C₃¹⁷⁺ as an isosceles triangle with an apex of 40°: a lower bound from the local energy of a combination of Slater functions

An electron moves around these fixed nuclei, with positions (x, y, z) in bohr:
  1: charge 6 at (−0.151, 0, 0)
  2: charge 6 at (0.075, 0.082, 0)
  3: charge 6 at (0.075, −0.082, 0)
E is the ground-state energy. In atomic units, without the constant repulsion between the nuclei, H = −∇²/2 + V, where V is the sum over the nuclei of −(charge)/(distance from the nucleus). Write Δ for ∇².
A variational calculation with many Gaussians gives E ≈ −80.60 (computed). The task is to prove a lower bound without a basis set.

Terms that are alike share a coefficient, and are written as sums:
  Σ is over all the nuclei
  Σ_A is over nucleus 1
  Σ_B is over nuclei 2 and 3
  Σ_K is over the pair (2, 3), 0.16 apart
  Σ_L is over the pairs (1, 2) and (1, 3), 0.24 apart
  Σ_T is over the triple (1, 2, 3)
Inside a sum, a, b and d are the electron's distances from the first, second and third nucleus. So |∇a| = 1 and Δa = 2/a, and c = ∇a·∇b is the cosine of the angle between the directions to the two nuclei. Also r² = x² + y² + z².

For a positive function P, which may have cusps but no kink across a surface, the local energy of φ = P is
  W = Hφ/φ = V − ΔP/(2P).
For any state ψ, integration by parts gives ⟨ψ|H − W|ψ⟩ = ∫|∇ψ − ψ∇φ/φ|²/2 ≥ 0, so E ≥ inf W (Barta's inequality). If P is a linear combination of fixed functions, W ≥ a given bound is one linear constraint on the coefficients for each point, so the best bound comes from linear programs, and needs no integrals. Only a few constraints are active. Adding a multiple of f to P changes W at the rate ((V − W)f − Δf/2)/P. The sum of these rates, weighted by the active constraints' Lagrange multipliers, is the rate at which the best bound starts to change, so it gives the coefficient's sign. The exception is an f that outgrows P far away, as a negative coefficient would then make P negative. Limits are for ε → 0⁺. Where W diverges, the constraint is that its leading coefficient is not negative, and the rates are those of that coefficient. The rates use the printed coefficients. Multipliers and optimized values are only computed. The multipliers add up to 1, apart from those where W diverges, and negligible ones are left out. “Proved” means that P > 0 and W ≥ the bound were verified for all configurations by interval arithmetic on boxes, with 1/r as a coordinate far away, and with each pole bounded through its coefficient. Proved bounds are rounded down, and the gaps and their percentages come from the bounds and E as printed.

Far away, W tends to −k²/2 if P falls off as exp(−kr), so the bound can only approach E if k ≤ √(−2E) ≈ 12.7. Start with equal orbitals on all the nuclei, P = Σ(exp(−12a)). At a nucleus, W has a pole with coefficient 12/P minus the charge. For one nucleus of each kind:
  nucleus 1: P ≈ 1.112, coefficient 4.791
  nucleus 2: P ≈ 1.196, coefficient 4.033
No pole is negative, and E ≥ −120 is proved, which leaves a gap of 39 to the computed E. W is lowest at (−0.01, 0, 0), 0.12 from nuclei 2 and 3, which is constraint (1).

Each new term comes from a scan of simple ones, with exponents and constants sized from the variational calculation. Every candidate in turn is added, with all the coefficients roughly optimized, and is set aside if that fails or makes them very large. One of the rest is picked by how close its bound comes to the computed E, with a penalty for a long formula. The other candidates shown are sampled afterwards, favouring those that gain, but leaving out any that beat it or nearly tie. Pairs of the candidates shown are tried too, though some may be skipped. A pair is kept only if it looks clearly better than those tried that include the term picked and have no tiny coefficient. The search also tries dropping a term that it added earlier. These tries are reported only when they are adopted.

Round 1. About 70 candidates are tried for a term βf, including these:
  f = Σ_A(a² exp(−20a)), Δf = Σ_A((6 − 120a + 400a²) exp(−20a)).
  f = exp(−12√(0.02 + r²)), Δf = (144r²/(0.02 + r²) + 12r²/((0.02 + r²)√(0.02 + r²)) − 36/√(0.02 + r²)) exp(−12√(0.02 + r²)).
  f = Σ_K((a + b)² exp(−6a − 6b)), Δf = Σ_K((4(a + b)/a − 12(a + b)²/a + 4(a + b)/b − 12(a + b)²/b + 4(1 + c) − 48(1 + c)(a + b) + 72(1 + c)(a + b)²) exp(−6a − 6b)). It outgrows P far away, so β ≥ 0.
  f = Σ_K((a − b) exp(−12a) + (b − a) exp(−12b)), Δf = Σ_K((2/a − 2/b − 48 + 24b/a + 144a − 144b + 24c) exp(−12a) + (−2/a + 2/b − 48 + 24a/b − 144a + 144b + 24c) exp(−12b)).
  f = Σ_K(exp(−12b)/(0.5 + a) + exp(−12a)/(0.5 + b)), Δf = Σ_K((−24/(a(0.5 + b)) + 144/(0.5 + b) − 2/(b(0.5 + b)²) + 24c/(0.5 + b)² + 2/(0.5 + b)³) exp(−12a) + (−24/(b(0.5 + a)) + 144/(0.5 + a) − 2/(a(0.5 + a)²) + 24c/(0.5 + a)² + 2/(0.5 + a)³) exp(−12b)).
  f = Σ_T(exp(−4a − 4b − 4d)).
With all the coefficients optimized again:
  f | rate at (1) | best β | bound
  Σ_A(a² exp(−20a)) | 0.088 | 98 | −115
  exp(−12√(0.02 + r²)) | 28 | 4.9 | −99
  Σ_K((a + b)² exp(−6a − 6b)) | −0.73 | no gain (meaning under about 1% of what is left to gain)
  Σ_K((a − b) exp(−12a) + (b − a) exp(−12b)) | 8.4 | 2.4 | −105
  Σ_K(exp(−12b)/(0.5 + a) + exp(−12a)/(0.5 + b)) | 17 | 0.24 | −118
  Σ_T(exp(−4a − 4b − 4d)) | 23 | 10 | −90
Keep Σ_T(exp(−4a − 4b − 4d)), so that P = Σ(exp(−12a)) + β Σ_T(exp(−4a − 4b − 4d)).
With β = 10, E ≥ −90.3 is proved, which leaves a gap of 9.7.
At the optimum, the active constraint is:
  (1) (0.18, 0.03, 0), 0.12 from nucleus 2: multiplier 1

Round 2. About 70 candidates are tried for a term γf, including these:
  f = Σ_L(exp(−2.4a − 9.6b)), Δf = Σ_L((−4.8/a − 19.2/b + 5.76(17 + 8c)) exp(−2.4a − 9.6b)).
  f = x exp(−20√(0.05 + r²)), Δf = (400r²x/(0.05 + r²) + 20r²x/((0.05 + r²)√(0.05 + r²)) − 100x/√(0.05 + r²)) exp(−20√(0.05 + r²)).
  f = x exp(−20√(0.02 + r²)), Δf = (400r²x/(0.02 + r²) + 20r²x/((0.02 + r²)√(0.02 + r²)) − 100x/√(0.02 + r²)) exp(−20√(0.02 + r²)).
  f = x² exp(−20√(0.02 + r²)), Δf = (2 + 400r²x²/(0.02 + r²) + 20r²x²/((0.02 + r²)√(0.02 + r²)) − 140x²/√(0.02 + r²)) exp(−20√(0.02 + r²)).
With all the coefficients optimized again:
  f | rate at (1) | best γ | bound
  Σ_L(exp(−2.4a − 9.6b)) | −0.87 | −0.95 | −88.9
  x exp(−20√(0.05 + r²)) | 0.026 | 130 | −86.6
  x exp(−20√(0.02 + r²)) | 0.063 | 49 | −88.1
  x² exp(−20√(0.02 + r²)) | 0.025 | 140 | −86.0
Keep x² exp(−20√(0.02 + r²)), so that P = Σ(exp(−12a)) + β Σ_T(exp(−4a − 4b − 4d)) + γx² exp(−20√(0.02 + r²)).
With γ = 150 and β = 7, E ≥ −86.1 is proved, which leaves a gap of 5.5.
At the optimum, the active constraints are:
  (1) (0.01, 0.2, 0), 0.13 from nucleus 2: multiplier 0.74
  (2) (0.17, 0.03, 0), 0.11 from nucleus 2: multiplier 0.26

Round 3. So far k = 12. Try other values in P = Σ(exp(−ka)) + β Σ_T(exp(−ka/3 − kb/3 − kd/3)) + γx² exp(−20√(0.02 + r²)), with k/3 rounded up to two digits, optimizing the coefficients for each:
  k = 9.1: −105.8
  k = 10: −95.3
  k = 11: −86.1
  k = 12: −86.0
So k stays at 12.

Round 4. About 70 candidates are tried for a term δf, including these:
  f = Σ_L(exp(−6a − 12b)), Δf = Σ_L((−12/a − 24/b + 180 + 144c) exp(−6a − 12b)).
  f = y² exp(−12√(0.02 + r²))/(0.02 + r²), Δf = (2/(0.02 + r²) − 84y²/((0.02 + r²)√(0.02 + r²)) − 14y²/(0.02 + r²)² + 144r²y²/(0.02 + r²)² + 60r²y²/((0.02 + r²)²√(0.02 + r²)) + 8r²y²/(0.02 + r²)³) exp(−12√(0.02 + r²)).
  f = y² exp(−12√(0.05 + r²))/(0.05 + r²), Δf = (2/(0.05 + r²) − 84y²/((0.05 + r²)√(0.05 + r²)) − 14y²/(0.05 + r²)² + 144r²y²/(0.05 + r²)² + 60r²y²/((0.05 + r²)²√(0.05 + r²)) + 8r²y²/(0.05 + r²)³) exp(−12√(0.05 + r²)).
  f = Σ_B(a exp(−12a)), Δf = Σ_B((2/a − 48 + 144a) exp(−12a)). It outgrows P far away, so δ ≥ 0.
With all the coefficients optimized again:
  f | rates at (1), (2) | weighted sum | best δ | bound
  Σ_L(exp(−6a − 12b)) | −1.1, −3.1 | −1.6 | −0.62 | −85.3
  y² exp(−12√(0.02 + r²))/(0.02 + r²) | 4.1, −1.0 | 2.8 | 0.28 | −85.5
  y² exp(−12√(0.05 + r²))/(0.05 + r²) | 1.5, −0.31 | 1.0 | 0.84 | −85.5
  Σ_B(a exp(−12a)) | 1.7, 1.2 | 1.6 | 1.5 | −84.6
Keep Σ_B(a exp(−12a)), so that P = Σ(exp(−12a)) + β Σ_T(exp(−4a − 4b − 4d)) + γx² exp(−20√(0.02 + r²)) + δ Σ_B(a exp(−12a)).
With δ = 1.5, γ = 150 and β = 6.2, E ≥ −84.6 is proved, which leaves a gap of 4.0.
At the optimum, the active constraints are:
  (1) (0.01, 0.05, 0.15), 0.17 from nucleus 2: multiplier 0.52
  (2) (0.125, 0.051, 0), 0.059 from nucleus 2: multiplier 0.48

Round 5. About 70 candidates are tried for a term ηf, including these:
  f = Σ_K(exp(−12b)/(0.5 + a) + exp(−12a)/(0.5 + b)).
  f = Σ_K((a + b) exp(−6a − 6b)), Δf = Σ_K((2/a + 2/b − 48 − 12a/b − 12b/a + 72a + 72b − 24c + 72ac + 72bc) exp(−6a − 6b)).
  f = Σ_K((a + b)² exp(−6a − 6b)). It outgrows P far away, so η ≥ 0.
  f = Σ_A(exp(−12a)), Δf = Σ_A((144 − 24/a) exp(−12a)).
  f = Σ_A(a exp(−12a)), Δf = Σ_A((2/a − 48 + 144a) exp(−12a)).
  f = Σ_L(exp(−20a − 20b)), Δf = Σ_L((−40/a − 40/b + 800 + 800c) exp(−20a − 20b)).
  f = Σ_K(ab exp(−6a − 6b)), Δf = Σ_K((2a/b + 2b/a − 12a(2 + c) − 12b(2 + c) + 2c + 72ab(1 + c)) exp(−6a − 6b)). It outgrows P far away, so η ≥ 0.
With all the coefficients optimized again:
  f | rates at (1), (2) | weighted sum | best η | bound
  Σ_K(exp(−12b)/(0.5 + a) + exp(−12a)/(0.5 + b)) | −6.2, 21 | 6.9 | 0.30 | −83.2
  Σ_K((a + b) exp(−6a − 6b)) | 0.99, −1.3 | −0.11 | −1.0 | −84.5
  Σ_K((a + b)² exp(−6a − 6b)) | 0.38, −1.0 | −0.28 | no gain
  Σ_A(exp(−12a)) | −1.9, −2.2 | −2.0 | −0.46 | −83.6
  Σ_A(a exp(−12a)) | 0.14, −0.45 | −0.14 | no gain
  Σ_L(exp(−20a − 20b)) | −0.20, −0.29 | −0.24 | −3.1 | −83.9
  Σ_K(ab exp(−6a − 6b)) | 0.11, −0.24 | −0.058 | no gain
Keep Σ_K(exp(−12b)/(0.5 + a) + exp(−12a)/(0.5 + b)), so that P = Σ(exp(−12a)) + β Σ_T(exp(−4a − 4b − 4d)) + γx² exp(−20√(0.02 + r²)) + δ Σ_B(a exp(−12a)) + η Σ_K(exp(−12b)/(0.5 + a) + exp(−12a)/(0.5 + b)).
With η = 0.3, δ = 3.4, γ = 120 and β = 7.7, E ≥ −83.3 is proved, which leaves a gap of 2.7.

In all, P = Σ(exp(−12a)) + 7.7 Σ_T(exp(−4a − 4b − 4d)) + 120x² exp(−20√(0.02 + r²)) + 3.4 Σ_B(a exp(−12a)) + 0.3 Σ_K(exp(−12b)/(0.5 + a) + exp(−12a)/(0.5 + b))
gives E ≥ −83.3. The gap is 3.3% of the binding energy, −E.